An exciton in a polarizable monolayer

The Rytova–Keldysh attraction with screening length r₀ = 5 is v = ∫₀^∞ e^(−t) dt/√(r² + 25t²). In excitonic units the relative motion in the continuum plane has H = −½∇² + V, with V = −v. Enclose E, the lowest level with angular momentum m = 0.

Bounds are rounded outwards (lower ones down, upper ones up), and coefficients so as to lower each tangent and raise the parabola. Gaps and percentages come from the printed numbers.

Near 0, v ≈ 0.2 ln(5.615/r) + 0.04r, and far out v ≈ 1/r − 25/r³. Since V ≥ −1/r, the Coulomb level with no nodes, n = 1/2, gives E ≥ −1²/(2·0.5²) = −2. V is convex in 1/r, so it lies above its tangent at r = 1.2, −0.1845 − 0.1975/r. Hence E ≥ −0.1845 − 0.1975²/(2·0.5²) ≥ −0.2626. V is concave in r², so it lies below the parabola −0.2943 + 0.009338r² that touches at r = 2.7. Its frequency is ω = √0.018676, so E ≤ −0.2943 + ω ≤ −0.1576.

The positive function ψ = (r + 1.5)^(0.795) exp(−0.608r) has
  Hψ/ψ = V − 0.184832 + 0.039/r + 0.74836/(r + 1.5) + 0.0814875/(r + 1.5)².
Interval arithmetic shows that this exceeds −0.215 everywhere, so by Barta's theorem E does too.
Some values, each from the unrounded v:
r | r·v | V | tangent | parabola | Hψ/ψ
0.07 | 0.0616 | −0.880 | −3.01 | −0.294 | 0.00236
0.2 | 0.135 | −0.675 | −1.17 | −0.294 | −0.196
0.6 | 0.281 | −0.469 | −0.514 | −0.291 | −0.214
1 | 0.379 | −0.379 | −0.382 | −0.285 | −0.213
2 | 0.538 | −0.269 | −0.283 | −0.257 | −0.214
4 | 0.705 | −0.176 | −0.234 | −0.145 | −0.213
6 | 0.793 | −0.132 | −0.217 | 0.0419 | −0.209
10 | 0.881 | −0.0881 | −0.204 | 0.640 | −0.203

Temple's E ≥ ⟨H⟩ − variance/(ρ − ⟨H⟩) needs a floor ρ under all but one level of m = 0. The tangent at r = 4.5, with n = 3/2, gives −0.0497 − 0.5081²/(2·1.5²) ≥ −0.1071. That is used as ρ. The trial φ = (1 + 0.7r)exp(−0.7r) has Hφ = (0.49 − 0.1715r)exp(−0.7r) + Vφ, so ⟨H⟩ ≈ 0.0817 − 0.2930 = −0.2113, the first term being kinetic, with variance 3.97e-4. Subtracting 3.97e-4/0.104 gives E ≥ −0.2152.

Lehmann's and Ritz's bounds from (1 + αr)exp(−αr), with a geometric sequence of α chosen afresh in each row. The moments (uncertified) are Ritz's, and the variance is that of the mixture with the highest Temple bound. Gaps are relative to the binding at the best upper bound.
functions | first α | ratio | ⟨r⟩ | ⟨v⟩ | variance | lower | upper | gap/binding | seconds, given the α
1 | 0.7 | – | 2.22 | 0.293 | 4.0e-4 | −0.2152 | −0.2113 | 0.018 | 0.05
2 | 0.63 | 3 | 2.41 | 0.283 | 6.6e-5 | −0.21247 | −0.21184 | 0.0030 | 0.1
3 | 0.63 | 3 | 2.41 | 0.283 | 2.6e-5 | −0.21207 | −0.21184 | 0.0011 | 0.03
5 | 0.3 | 2 | 2.38 | 0.284 | 1.5e-5 | −0.21201 | −0.21187 | 6.6e-4 | 0.04
8 | 0.008 | 3 | 2.37 | 0.285 | 1.1e-6 | −0.211905 | −0.211894 | 5.2e-5 | 0.06
12 | 0.08 | 2 | 2.37 | 0.285 | 1.3e-8 | −0.21189469 | −0.21189456 | 6.1e-7 | 0.09

So −0.21189469 ≤ E ≤ −0.21189456. Half of the variance comes from r < 0.17 with one function, and from r < 0.0055 with 12. Relative to the binding energy, the earlier lower bounds fall short of the best upper one by 844% (Coulomb), 24% (tangent) and 1.5% (Barta). With reduced mass 0.2 and mean permittivity 2, the units are 0.529 nm and 1360 meV, and the binding is about 288 meV.

Varying r₀:
r₀ | tangent | parabola | lower | upper
1.75 | −0.519 | −0.2681 | −0.40473 | −0.40471
3.5 | −0.3342 | −0.1917 | −0.26658 | −0.26657
5 | −0.2626 | −0.1576 | −0.21190 | −0.21189
7 | −0.2075 | −0.1293 | −0.16926 | −0.16925
14 | −0.1252 | −0.0834 | −0.10421 | −0.10420